Onsager's lower bound for Es⁴¹⁺

The einsteinium ion Es⁴¹⁺ has 58 electrons and a fixed nucleus, with H = Σᵢ(−½∇ᵢ² − 99/rᵢ) + W (continuum, nonrelativistic, atomic units), where W sums 1/rᵢⱼ over 1653 pairs. Bound its lowest energy E by replacing W with a one-electron potential.

Bounds are rounded outwards (lower ones down, upper ones up). Gaps and percentages come from the printed numbers.

The Hartree–Fock determinant [Kr] 4d¹⁰ 4f¹² ³H gives E ≤ −29648. Its repulsion, 7694, is a spherical Hartree energy of 8123 less X = 429 for exchange and self-interaction. Dropping W leaves hydrogenic shells with 2, 8, 18 and 30 electrons, so E ≥ −99²(2/2 + 8/8 + 18/18 + 30/32) ≥ −38592.

Smear each electron into a unit cloud ∝ exp(−|x − xᵢ|²/s²). By Newton's theorem two clouds repel by at most 1/rᵢⱼ, and the 58 clouds minus any screening charge σ have positive Coulomb energy, a square that we drop. If σ is a sum of Gaussians with charges q and radii a,

W ≥ Σᵢu(rᵢ) − D,  u(r) = Σq erf(r/√(a² + s²))/r − 1/(√(2π)s),  D = ΣΣqq′/√(π(a² + a′²)).

The electrons are now independent, so E is at least the sum of the 58 lowest levels of −½∇² − 99/r + u, less D. One Gaussian, with q = 51.9, a = 0.15 and s = 0.041, makes u = 51.9 erf(r/√0.024181)/r − 1/(0.041√(2π)) and D = 51.9²/(0.15√(2π)) ≤ 7163.97. Sturm counts bound the levels from below, per electron: 1s² −4535.21, 2s² −879.05, 2p⁶ −873.34, 3s² −263.77, 3p⁶ −255.26, 3d¹⁰ −236.38, 4s² −119.43, 4p⁶ −114.47, 4d¹⁰ −103.81, 4f¹² −85.64, so E ≥ −23482.92 − 7163.97 ≥ −30647.

Mean radii run from 0.015 to 0.32, so let each electron take, at each r, the allowed s that makes u largest. Each row refits the parameters (the first four rows start from the later ones), and its gap is measured from −29648.

Gaussians in σ | total charge | allowed widths | E ≥ | gap | gap/X | seconds
1 | 51.9 | 0.041 | −30647 | 999 | 2.33 | 0.9
4 | 57.89 | 0.034 | −30369 | 721 | 1.68 | 0.8
4 | 58.2 | 0.021, 0.06 | −30160 | 512 | 1.19 | 2
4 | 58.4 | 0.017, 0.037, 0.079 | −30108 | 460 | 1.07 | 1
1 | 48.7 | all | −30473 | 825 | 1.92 | 0.7
2 | 56.2 | all | −30089 | 441 | 1.03 | 1
3 | 57.9 | all | −30060 | 412 | 0.960 | 3
4 | 58 | all | −30058 | 410 | 0.956 | 4

Of the first row's gap, more Gaussians alone remove 28%, free widths alone 17%, and both 59%.

With the single width 0.034, (q, a) = (0.89, 0.034), (5.2, 0.047), (14.4, 0.094), (37.4, 0.25) gives D ≤ 7676.45 and, per electron, the lower bounds 1s² −4466.01, 2s² −843.37, 2p⁶ −829.52, 3s² −260.84, 3p⁶ −250.85, 3d¹⁰ −228.56, 4s² −111.01, 4p⁶ −105.95, 4d¹⁰ −95.54, 4f¹² −80.88, so E ≥ −22691.94 − 7676.45 ≥ −30369.

The last row's (q, a) = (1.6, 0.014), (5.6, 0.041), (15.4, 0.1), (35.4, 0.26) gives D ≤ 7959.71 (the unrounded sum of self-energies near 72.9, 305, 946, 1923 and cross terms near 233, 275, 245, 900, 850, 2208). At a few radii, with one term for each Gaussian and the smeared electron's self-energy last, adding the terms as rounded:

r | best s | u(r) | screened charge 99 − ru
0.01 | 0.011 | 92 + 146 + 172 + 153 − 36 = 527 | 93.7
0.02 | 0.013 | 69 + 137 + 170 + 153 − 31 = 498 | 89.0
0.05 | 0.022 | 31.8 + 97.6 + 157.1 + 151.2 − 18.1 = 419.6 | 78.0
0.1 | 0.035 | 16.0 + 55.5 + 126.0 + 145.2 − 11.4 = 331.3 | 65.9
0.2 | 0.061 | 8.0 + 28.0 + 75.8 + 125.7 − 6.5 = 231.0 | 52.8
0.5 | 0.16 | 3.20 + 11.20 + 30.79 + 69.35 − 2.49 = 112.05 | 43.0

Its lowest levels, beside those of the bare nucleus:

subshell | electrons | −99²/2n² | level ≥ | running sum
1s | 2 | −4901 | −4388.87 | −8777.74
2s | 2 | −1225 | −824.74 | −10427.22
2p | 6 | −1225 | −803.90 | −15250.62
3s | 2 | −545 | −255.54 | −15761.70
3p | 6 | −545 | −244.79 | −17230.44
3d | 10 | −545 | −224.16 | −19472.04
4s | 2 | −306 | −104.98 | −19682.00
4p | 6 | −306 | −99.78 | −20280.68
4d | 10 | −306 | −89.95 | −21180.18
4f | 12 | −306 | −76.45 | −22097.58

So E ≥ −22097.58 − 7959.71 ≥ −30058, and the gap of 410 is 1.4% of the upper bound's size and 5.3% of the repulsion. Deleting each Gaussian in turn, without refitting, costs 69, 360, 1162 and 2071.

Evaluating each step in the determinant splits the gap (uncertified):

source | first row | last row
smearing | 446 | 180
square: clouds about their spherical mean | 285 | 226
square: that mean minus σ | 229 | 1
the rest: orbital relaxation, mesh and rounding | 39 | 3

The hole energy, u minus the potential of σ, stands in for exchange. Per electron:

orbital | ⟨r⟩ | s there | exchange | hole energy | ratio
1s | 0.015 | 0.012 | −34.9 | −53.5 | 1.5
2s | 0.064 | 0.026 | −14.7 | −25.5 | 1.7
2p | 0.054 | 0.023 | −14.6 | −28.2 | 1.9
3s | 0.16 | 0.050 | −7.59 | −13.8 | 1.8
3p | 0.15 | 0.048 | −7.46 | −14.5 | 1.9
3d | 0.13 | 0.043 | −7.34 | −15.4 | 2.1
4s | 0.32 | 0.091 | −4.06 | −7.49 | 1.8
4p | 0.32 | 0.091 | −3.91 | −7.64 | 2.0
4d | 0.31 | 0.089 | −3.65 | −7.75 | 2.1
4f | 0.29 | 0.083 | −3.40 | −7.83 | 2.3

Summed over the determinant's electrons, hole energies overshoot exchange by 37, 103, 135 and 123 in shells n = 1, 2, 3 and 4. The gap is 5.5 times the 4f orbital's binding energy, 74.1, far too coarse for ionization energies.